Heisenberg star of four spins with a mode that stretches one bond

With Pauli matrices X, Y, Z, and no cut-off on the quanta, whose energy is the unit,
H = h + a†a + gV(a + a†), g = 0.5,
h = 0.25(X₁X₂ + Y₁Y₂ + Z₁Z₂ + X₁X₃ + Y₁Y₃ + Z₁Z₃ + X₁X₄ + Y₁Y₄ + Z₁Z₄),
V = X₁X₂ + Y₁Y₂ + Z₁Z₂.
Enclose the lowest energy E.

Bounds, which may include a small safety margin, are rounded outwards (lower ones down, upper ones up). Gaps come from the printed numbers.

h has the lowest level −1.250. With |A|² = A†A, dropping |a + gV|² leaves h − 0.25V² ≥ −3.187, where
V² = 3 − 2(X₁X₂ + Y₁Y₂ + Z₁Z₂).
The bound ignores the commutators
C = [h, V] = −0.5i(X₁Y₂Z₃ − X₁Z₂Y₃ − Y₁X₂Z₃ + Y₁Z₂X₃ + Z₁X₂Y₃ − Z₁Y₂X₃ + X₁Y₂Z₄ − X₁Z₂Y₄ − Y₁X₂Z₄ + Y₁Z₂X₄ + Z₁X₂Y₄ − Z₁Y₂X₄),
D = [V, C] = −2(X₁X₃ + Y₁Y₃ + Z₁Z₃ + X₁X₄ + Y₁Y₄ + Z₁Z₄ − X₂X₃ − Y₂Y₃ − Z₂Z₃ − X₂X₄ − Y₂Y₄ − Z₂Z₄),
C†C = 3 − X₁X₂ − Y₁Y₂ − Z₁Z₂ + X₃X₄ + Y₃Y₄ + Z₃Z₄ − 0.5(X₁X₃ + Y₁Y₃ + Z₁Z₃ + X₁X₄ + Y₁Y₄ + Z₁Z₄ + X₂X₃ + Y₂Y₃ + Z₂Z₃ + X₂X₄ + Y₂Y₄ + Z₂Z₄) − X₁X₂X₃X₄ − Y₁Y₂Y₃Y₄ − Z₁Z₂Z₃Z₄ − 0.5(X₁Y₂X₃Y₄ + X₁Y₂Y₃X₄ + X₁Z₂X₃Z₄ + X₁Z₂Z₃X₄ + Y₁X₂X₃Y₄ + Y₁X₂Y₃X₄ + Y₁Z₂Y₃Z₄ + Y₁Z₂Z₃Y₄ + Z₁X₂X₃Z₄ + Z₁X₂Z₃X₄ + Z₁Y₂Y₃Z₄ + Z₁Y₂Z₃Y₄).

Eigenstates have ⟨[H, Va]⟩ = ⟨(C − V)a − gV²⟩ = 0. Adding cg times this and its adjoint turns the square into |a + g(1 − c)V − gcC|², and leaves h − g²[(1 + c²)V² − c(1 − c)D + c²C†C]. Its lowest level, a lower bound on E for any c, is at least −3.152 at c = 0.03, −3.136 at 0.05, −3.122 at 0.1, −3.142 at 0.15 and −3.195 at 0.2 (near the best of eleven values tried, 10 ms in all). For c = 0.1 the operator is
h − 0.2525V² + 0.0225D − 0.0025C†C = −0.765 + 0.7575(X₁X₂ + Y₁Y₂ + Z₁Z₂) + 0.20625(X₁X₃ + Y₁Y₃ + Z₁Z₃ + X₁X₄ + Y₁Y₄ + Z₁Z₄) + 0.04625(X₂X₃ + Y₂Y₃ + Z₂Z₃ + X₂X₄ + Y₂Y₄ + Z₂Z₄) − 0.0025(X₃X₄ + Y₃Y₄ + Z₃Z₄) + 0.0025(X₁X₂X₃X₄ + Y₁Y₂Y₃Y₄ + Z₁Z₂Z₃Z₄) + 0.00125(X₁Y₂X₃Y₄ + X₁Y₂Y₃X₄ + X₁Z₂X₃Z₄ + X₁Z₂Z₃X₄ + Y₁X₂X₃Y₄ + Y₁X₂Y₃X₄ + Y₁Z₂Y₃Z₄ + Y₁Z₂Z₃Y₄ + Z₁X₂X₃Z₄ + Z₁X₂Z₃X₄ + Z₁Y₂Y₃Z₄ + Z₁Y₂Z₃Y₄).

The adiabatic bound works with the coordinate q = (a + a†)/2 instead. The zero-point energy of an oscillator of frequency κ gives a†a ≥ (1 − κ²)q² − (1 − κ)/2, and what is left can be minimized at each q. The lowest level of h + qV is concave in q, so it lies above its chords, and its slope is at most 3 in size. At q = −1.75, −1.5, …, 1.75 it is at least −2.501, −2.251, −2.001, −1.751, −1.501, −1.251, −1.001, −1.251, −1.781, −2.437, −3.138, −3.859, −4.59, −5.327, −6.067. With κ = 0.1 the worst piece is −0.905 − 2.948q + 0.99q² − 0.45, at q ≈ 1.489, so E ≥ −3.550. A finer and wider grid gives −3.549 at κ = 0.1, and a coherent state at q = 1.5 gives E ≤ −3.076.

Ritz gives −2.040 with 1 quantum, −2.516 with 2, −2.943 with 4 and −3.0822 with 8. From below, E ≥ x if every 16×16 pivot Fₙ = h + n − x − (n + 1)g²VFₙ₊₁⁻¹V is positive, where a completed square shows Fₙ ≥ n/2 for large n. With that and Ritz at 25 quanta, E is in [−3.0845904, −3.0845903] (50 ms). Relative to the shift from h's level (≈ 1.83) the gaps are 5.6% (square), 2.0% (commutator) and 25% (adiabatic).

uncertified means | h | V² | D | C†C
lowest level at c = 0 | −1.07 | 8.48 | 5.57 | 8.00
at c = 0.1 | −0.97 | 8.76 | 3.82 | 8.00
Ritz state, with ⟨a†a⟩ ≈ 2.2 | −0.91 | 8.87 | 2.69 | 8.00

As g varies, with the lower bounds on the left:
g | square | commutator (c) | adiabatic (κ) | E | coherent state
0.125 | −1.352 | −1.335 (0.2) | −1.515 (0.7) | [−1.321, −1.320] | −1.300
0.25 | −1.679 | −1.628 (0.2) | −1.929 (0.4) | [−1.585, −1.584] | −1.547
0.375 | −2.281 | −2.212 (0.15) | −2.592 (0.2) | [−2.163, −2.162] | −2.142
0.5 | −3.187 | −3.122 (0.1) | −3.549 (0.1) | [−3.085, −3.084] | −3.076
0.75 | −5.911 | −5.869 (0.05) | −6.336 (0.05) | [−5.850, −5.849] | −5.846
1 | −9.809 | −9.783 (0.03) | −10.268 (0.05) | [−9.771, −9.770] | −9.770